Chiral Rabi model with a Kerr term: bounds on ⟨a†a⟩

A doublet (σz = ±1, σ₊ = σ₋† = |↑⟩⟨↓|) couples to untruncated oscillators a and b. In units of a's quantum,
H = a†a + b†b + 0.5a†²a² + 0.8(aσ₊ + a†σ₋) + 0.8(b†σ₊ + bσ₋).
Enclose ⟨a†a⟩ in the lowest of the states that H connects to |0,0,↓⟩ (no quanta in a, none in b).

Bounds are rounded outwards (lower ones down, upper ones up), and pivots are rounded down. Widths come from the printed numbers.

aσ₊ annihilates |0,0,↓⟩, and b†σ₊ and a†σ₋ alternately generate |0,0,↓⟩, |0,1,↑⟩, |1,1,↓⟩, |1,2,↑⟩, |2,2,↓⟩, …. In this chain d(n) = ⟨n|H|n⟩ and β(n) = ⟨n−1|H|n⟩², counting sites from 0.
|j,j,↓⟩: d(2j) = j + j + 0.5j(j−1) = 0.5j² + 1.5j, β(2j) = 0.64j.
|j,j+1,↑⟩: d(2j+1) = j + (j+1) + 0.5j(j−1) = 0.5j² + 1.5j + 1, β(2j+1) = 0.64(j+1).
Thus d = 0, 1, 2, 3, 5, 6, 9, 10, … and β = 0, 0.64, 0.64, 1.28, 1.28, 1.92, 1.92, 2.56, ….

The lowest state is a trial state for H + εa†a, whose lowest level therefore obeys E(ε) ≤ E(0) + ε⟨a†a⟩. So E(0) is needed from above, and E(±ε) from below. The state ψ = (50, −33, 12, −4, 1) has Σψ² = 3750 and Σdψ² = 1089 + 288 + 48 + 5 = 1430, and the links subtract 2(1650√0.64 + 396√0.64 + 48√1.28 + 4√1.28) ≥ 3391.26, so ⟨H⟩ ≤ (1430 − 3391.26)/3750 ≤ −0.523. Its own value of a†a, (144 + 16 + 2)/3750 ≈ 0.0432, is no bound.

For ε = 0.05, d(2j) = 0.5j² + 1.55j and d(2j+1) = 0.5j² + 1.55j + 1. For any weight q > 0, a link can lower the energy by at most qψ(n)² + (β/q)ψ(n−1)², by a completed square. So H ≥ diag R, with R(n) = d(n) − q(n) − β(n+1)/q(n+1) and q(0) = 0. The weights q(2j) = 2.5j and q(2j+1) = 1.6(j+1) give
R(2j) = 0.5j² + 1.55j − 2.5j − 0.4 = 0.5j² − 0.95j − 0.4,
R(2j+1) = 0.5j² + 1.55j + 1 − 1.6(j+1) − 0.256 = 0.5j² − 0.05j − 0.856.
Beyond site 4, R(n) ≥ R(5) = 1.044 ≥ x = −0.5212, so there the pivots of H − x, eliminated inwards by p(n) = d(n) − x − β(n+1)/p(n+1), are at least q(n). From q(5) = 4.8, rounding down:
p(4): 5.6212 − 1.92/4.8 → 5.2212
p(3): 3.5712 − 1.28/5.2212 → 3.326
p(2): 2.5712 − 1.28/3.326 → 2.1863
p(1): 1.5212 − 0.64/2.1863 → 1.2284
p(0): 0.5212 − 0.64/1.2284 → 0.0001
All are positive, so E(0.05) ≥ −0.5212.

For ε = −0.05, d(2j) = 0.5j² + 1.45j and d(2j+1) = 0.5j² + 1.45j + 1. The same q gives R(2j) = 0.5j² − 1.05j − 0.4 and R(2j+1) = 0.5j² − 0.15j − 0.856. Beyond site 4, R(n) ≥ R(5) = 0.844 ≥ x = −0.5257, and from q(5) = 4.8:
p(4): 5.4257 − 1.92/4.8 → 5.0257
p(3): 3.4757 − 1.28/5.0257 → 3.221
p(2): 2.4757 − 1.28/3.221 → 2.0783
p(1): 1.5257 − 0.64/2.0783 → 1.2177
p(0): 0.5257 − 0.64/1.2177 → 0.0001
So E(−0.05) ≥ −0.5257.

Hence ⟨a†a⟩ ≥ (−0.5212 + 0.523)/0.05 = 0.036 and ⟨a†a⟩ ≤ (−0.523 + 0.5257)/0.05 = 0.054. With more digits in the energies, and ⟨a†a⟩ ≈ 0.0455 as the scale:
last site kept | ε | lower | upper | width/⟨a†a⟩
2 | ±0.1 | −0.10 | 0.91 | 22
2 | ±0.01 | −1.33 | 1.41 | 60
2 | ±0.001 | −13.7 | 13.7 | 602
4 | ±0.1 | 0.0421 | 0.0493 | 0.16
4 | ±0.01 | 0.036 | 0.055 | 0.42
4 | ±0.001 | −0.05 | 0.14 | 4.2
8 | ±0.1 | 0.0430 | 0.0484 | 0.12
8 | ±0.01 | 0.04525 | 0.04579 | 0.012
8 | ±0.001 | 0.045487 | 0.045541 | 0.0012

The curvature −E″(0) ≈ 0.053 adds about 0.053|ε| to the width at small ε, while errors in the energies are divided by |ε|. From the row with last site 8 and ε = ±0.001, 0.045487 ≤ ⟨a†a⟩ ≤ 0.045541.